Finite-size gap criteria for an AKLT chain with uniaxial anisotropy

On an infinite chain with the spin-1 states |+⟩, |0⟩, |−⟩, Ω has amplitudes ⋯A(s₁)A(s₂)⋯, where
A(+) = [[0,6], [0,0]]
A(0) = [[1,0], [0,−1]]
A(−) = [[0,0], [−1,0]]
In H = Σhᵢ, each h projects 2 adjacent sites on the kernel of their density matrix in Ω. Bound the bulk gap Δ.

All bounds are rounded outwards (lower ones down, upper ones up). The percentage width comes from the printed bounds, as does the factor after “at least”, which is rounded down.

The entries of A(s₁)A(s₂) give the 2-site states that occur in Ω:
(1,1): −6|+−⟩ + |00⟩
(1,2): −6|+0⟩ + 6|0+⟩
(2,1): |0−⟩ − |−0⟩
(2,2): |00⟩ − 6|−+⟩
They span 4 of 9 dimensions. Products of length 2 span all 2×2 matrices and 3 sites have exactly 4 zero-energy states. So on any longer stretch those differ only by their end indices, and Ω is the infinite chain's only one. The range of h is the orthogonal complement, spanned by these orthogonal vectors (squared norms in brackets):
φ₁ = |++⟩ (1)
φ₂ = |−−⟩ (1)
φ₃ = |+0⟩ + |0+⟩ (2)
φ₄ = |+−⟩ + 6|00⟩ + |−+⟩ (38)
φ₅ = |0−⟩ + |−0⟩ (2)

H² is H plus anticommutators, and only those of overlapping terms can be negative. Projectors obey {h₁,h₂} ≥ −c(h₁ + h₂), where c² is the largest eigenvalue x < 1 of h₁h₂. Its distinct blocks with such an x above 0, with the inner products of the unnormalized vectors:
φ₁|0⟩, φ₃|+⟩ against |0⟩φ₁, |+⟩φ₃: [[0,1], [1,1]]; (4x − 1)(x − 1) = 0; x = 1/4
φ₁|−⟩, φ₃|0⟩, φ₄|+⟩ against |−⟩φ₁, |0⟩φ₃, |+⟩φ₄: [[0,0,1], [0,1,6], [1,6,1]]; (1444x − 1)(4x − 1)(x − 1) = 0; x = 1/4
φ₃|−⟩, φ₄|0⟩, φ₅|+⟩ against |−⟩φ₃, |0⟩φ₄, |+⟩φ₅: [[0,1,1], [1,36,1], [1,1,0]]; (1444x − 289)(4x − 1)(x − 1) = 0; x = 1/4
So c ≤ 1/2: H² ≥ (1 − 2c)H just fails.

Finite-size criteria. Let εₘ be the least nonzero level of m consecutive terms. Here ε₆ ≥ 0.1456, so for weights wⱼ the translates of (Σwⱼhⱼ)² sum to at least ε₆(Σwⱼ)²H/6, by Cauchy–Schwarz. That sum counts the products of terms n apart with weight qₙ = Σwⱼwⱼ₊ₙ. Compared with q₁H², it lacks only products of commuting terms, which are ≥ 0, and h² = h bounds its excess.
Knabe's flat weights: w = (1, 1, 1, 1, 1, 1), q = (6, 5, 4, 3, 2, 1), so 5H² + H ≥ (6²/6)·0.1456H, which is empty unless ε₆ > 1/6.
Gosset and Mozgunov's j(m + 1 − j): w = (3, 5, 6, 6, 5, 3), q = (140, 126, 96, 61, 30, 9), so 126H² + 14H ≥ (28²/6)·0.1456H, and Δ ≥ 0.0398.

The transfer map E(X) = ΣA(s)XA(s)ᵀ is [[1,36], [1,1]] on X₁₁,X₂₂ and −1 on X₁₂ (likewise transposed). From (x + 5)(x + 1)²(x − 7) = 0 its top eigenvalue is λ = 7, with left eigenvector L = diag(1, 6) and right R = diag(6, 1). The next in modulus is −5, so the correlation length is 2.97.

Upper bound. Superpose, with phases zˣ = e^(ikx), the states in which site x has B in place of A, where B(+) = 0, B(0) = e₂₂, B(−) = e₂₁ in matrix units eᵢⱼ. A term of H feels only the copies with B under it, and each φ with N ≠ 0 contributes:
φ | N = ⟨φ|BA + zAB⟩ | tr(N†LNR)/‖φ‖²
φ₃ | 6ze₁₂ | 18
φ₄ | 6ze₁₁ − 6ze₂₂ | 216/19
φ₅ | −ze₂₁ | 18
The sum 900/19, over λ²tr(LR) = 588, is the energy per site: 75/931 at k = π. Less their component −1/2 along Ω, copies 0,1,2,3 sites apart overlap by 1/4, −5/28, 25/196, −125/1372, and the Fourier sum of all overlaps is the squared norm per site, 3/2. So Δ ≤ 50/931. The single mode Σₓe^(ikx)(Oₓ − ⟨O⟩)Ω with O = Sᶻ and k = π gives 50/931. Optimizing B on 1, 2, 3, 4, 5 sites (8, 24, 72, 216, 648 parameters, 2 s) gives Δ ≤ 50/931, 0.05352, 0.05351, 0.05351, 0.05351 at k = π.

The lower bounds from each length follow, except Knabe's, which is never positive. A semidefinite program also finds a γ for which H² − γH splits into positive m-term pieces and positive distant products, so Δ ≥ γ.
m | largest matrix | εₘ ≥ | Gosset–Mozgunov | unknowns in the program | γ | seconds
2 | 7 | 1/2 | none | 5 | none | 0.01
3 | 19 | 0.3219 | 0.0304 | 59 | 0.0504 | 0.07
4 | 51 | 0.2300 | 1/28 | 525 | 0.05323 | 0.3
5 | 141 | 0.1778 | 0.0382 | 4407 | 0.05333 | 17
6 | 393 | 0.1456 | 0.0398 | – | not run | 0.3

So 0.05333 ≤ Δ ≤ 0.05351, a width of 0.34% of the upper bound. The level ε₆ exceeds Δ by a factor of at least 2.7.

Multiplying A(0) by t and rebuilding h gives these brackets, from γ on 4 terms and B on 4 sites:
t | correlation length | Δ
1/3 | 27.0 | 0.000685 to 0.000686
1/2 | 12.0 | 0.00346 to 0.00347
1 | 2.97 | 0.0532 to 0.0536
2 | 1.09 | 0.276 to 0.282
3 | 1.96 | 0.0973 to 0.114